A ground-state bootstrap for a spin-½ chain of period two with XIX, ZZZ, XX, ZZ and Z terms

Each cell n ∈ ℤ has two spins ½, with Pauli matrices (Xₙ, Yₙ, Zₙ) and (X′ₙ, Y′ₙ, Z′ₙ), and

H = Σₙ [X′ₙX′ₙ₊₁ − 0.5 ZₙZ′ₙZₙ₊₁ + XₙX′ₙ + ZₙZ′ₙ + 2 Zₙ].

Without a trial state, bound ⟨ZₙZₙ₊₁⟩ and the energy per cell, e, in every translation-invariant ground state.

Bounds are rounded outwards (lower ones down, upper ones up). Widths and percentages come from the printed bounds.

A ground state is stationary and no local operator A can lower its energy, so ⟨[H, A]⟩ = 0 and ⟨A†[H, A]⟩ ≥ 0. For example,

[H, Xₙ] = 2i(2Yₙ + YₙZ′ₙ − 0.5Zₙ₋₁Z′ₙ₋₁Yₙ − 0.5YₙZ′ₙZₙ₊₁),
[H, Zₙ] = 2i(−YₙX′ₙ),
[H, X′ₙ] = 2i(ZₙY′ₙ − 0.5ZₙY′ₙZₙ₊₁),
[H, Z′ₙ] = 2i(−XₙY′ₙ − X′ₙ₋₁Y′ₙ − Y′ₙX′ₙ₊₁).

A semidefinite program over locally translation-invariant density matrices on five spins (ordered 1, 1′, 2, …) gives only ⟨ZₙZₙ₊₁⟩ ≥ −1. Each line adds one equation, or the real part of one inequality, rescaled and with its strings translated to the origin. It was picked for its gain and brevity, from up to 12 violated ones tried at that step. Its value at the previous optimum and the program's new bound follow.
- A = X₁X′₁ − iY₁X′₁: ⟨4Z₁ + X₁X′₁ − Z₁Z′₁ − Z₁Z′₁Z₂⟩ ≤ −4 (was 0.00), and now ⟨ZₙZₙ₊₁⟩ ≥ 0.626.
- A = 3X′₁ − iZ₁Y′₁: ⟨3Z₁ − 10Z₁Z′₁ − 2X′₁X′₂ + 5Z₁Z′₁Z₂⟩ ≥ 6 (was −16.44), and now ⟨ZₙZₙ₊₁⟩ ≥ 0.777.
- A = 2X′₁ − iZ₁Y′₁: ⟨4Z₁ − 10Z₁Z′₁ − 4X′₁X′₂ + 5Z₁Z′₁Z₂⟩ ≥ 8 (was 6.58), and now ⟨ZₙZₙ₊₁⟩ ≥ 0.792.
- A = Z₁Y′₁X₂: ⟨2X′₁X₂ − 4Z₁Y′₁Y₂ − 2Z₁Y′₁Y₂Z′₂ − 2Z₁Z′₁X₂X′₂ − 2X′₁Z₂Z′₂X₃ + Z₁Y′₁Y₂Z′₂Z₃⟩ = 0 (was 1.68), and now ⟨ZₙZₙ₊₁⟩ ≥ 0.798.

Starting afresh from ⟨ZₙZₙ₊₁⟩ ≤ 1:
- A = Z₁ − 2X₁X′₁ + 2iY₁X′₁: ⟨18Z₁ + 9X₁X′₁ − 4Z₁Z′₁ − 4Z₁Z′₁Z₂ − Z₁Z′₁X₂X′₂⟩ ≤ −20 (was 0.00), and now ⟨ZₙZₙ₊₁⟩ ≤ 0.908.
- A = Y₁X′₁: ⟨2Z₁ − 4X₁X′₁ + Z₁Z′₁X₂X′₂⟩ = 0 (was −0.38), and now ⟨ZₙZₙ₊₁⟩ ≤ 0.871.
- A = Z₁Y′₁X₂: ⟨2X′₁X₂ − 4Z₁Y′₁Y₂ − 2Z₁Y′₁Y₂Z′₂ − 2Z₁Z′₁X₂X′₂ − 2X′₁Z₂Z′₂X₃ + Z₁Y′₁Y₂Z′₂Z₃⟩ = 0 (was −0.74), and now ⟨ZₙZₙ₊₁⟩ ≤ 0.869.
- A = Z₁Y₂X′₂: ⟨2Z₁Z₂ + Z′₁X₂X′₂ − 4Z₁X₂X′₂ − 2Y₁X′₁Y₂X′₂⟩ = 0 (was 0.27), and now ⟨ZₙZₙ₊₁⟩ ≤ 0.862.

Starting afresh from e ≤ 3.363:
- A = Z′₁ + 2iX₁Y′₁ + 2Y₁Y′₁: ⟨18Z₁ + 9X₁X′₁ − 4Z₁Z′₁ + 4X′₁X₂ + 18X′₁X′₂ + 4X₁X′₂ − 4Z₁Z′₁Z₂ + 8X′₁Z₂X′₂ + 8Z₁X′₁X′₂ − Z₁Z′₁X₂X′₂⟩ ≤ −20 (was 48.29), and now e ≤ −0.488.
- A = 2X′₁ − Z₁X′₁ − 2iZ₁Y′₁: ⟨16Z₁ + 8Z′₁ − 2X₁X′₁ − 18Z₁Z′₁ − 4Z′₁Z₂ − 4Z₁Z₂ − 16X′₁X′₂ + 9Z₁Z′₁Z₂⟩ ≥ 16 (was −49.22), and now e ≤ −2.614.
- A = Z₁ − 2X₁X′₁ + 2iY₁X′₁: ⟨18Z₁ + 9X₁X′₁ − 4Z₁Z′₁ − 4Z₁Z′₁Z₂ − Z₁Z′₁X₂X′₂⟩ ≤ −20 (was −14.28), and now e ≤ −3.425.

The state may be averaged over complex conjugation and over the Pauli strings that commute with H, which settles many equations. With the remaining ones that fit the window (for single strings A within it), and the inequalities of all A on k adjacent spins, the bounds are as follows. Widths are those of e, relative to the estimate |e| ≈ 3.87006 from the trial state below.

spins | k | equations | ⟨ZₙZₙ₊₁⟩ | e | width / |e| | time
4 | 1 | 3 | −0.469 to 0.870 | −4.003 to −0.774 | 83% | 0.1 s
5 | 2 | 13 | 0.834 to 0.860 | −3.9303 to −3.696 | 6.1% | 0.7 s
6 | 3 | 88 | 0.8488 to 0.8588 | −3.916 to −3.814 | 2.6% | 16 s

A matrix-product state of bond dimension 16 has ⟨ZₙZₙ₊₁⟩ = 0.8541 and proves e ≤ −3.87006. On five spins:

conditions | ⟨ZₙZₙ₊₁⟩
equations only | −0.872 to 0.907
equations, k = 1 | −0.275 to 0.869
equations, k = 2 | 0.834 to 0.860
e ≤ −3.87006 only | 0.636 to 0.994
equations, k = 2, e ≤ −3.87006 | 0.841 to 0.857

The interval from commutators, of width 0.026, is 14 times narrower than the one from the trial energy, of width 0.358. On five spins positivity alone gives e ≥ −3.9666, and commutators raise that to −3.9303, closing about 38% of its gap to −3.87006. Without a trial state, the best bounds are 0.8488 ≤ ⟨ZₙZₙ₊₁⟩ ≤ 0.8588 and −3.916 ≤ e ≤ −3.814. They come from the first table's row for six spins. The programs' certificates are not printed.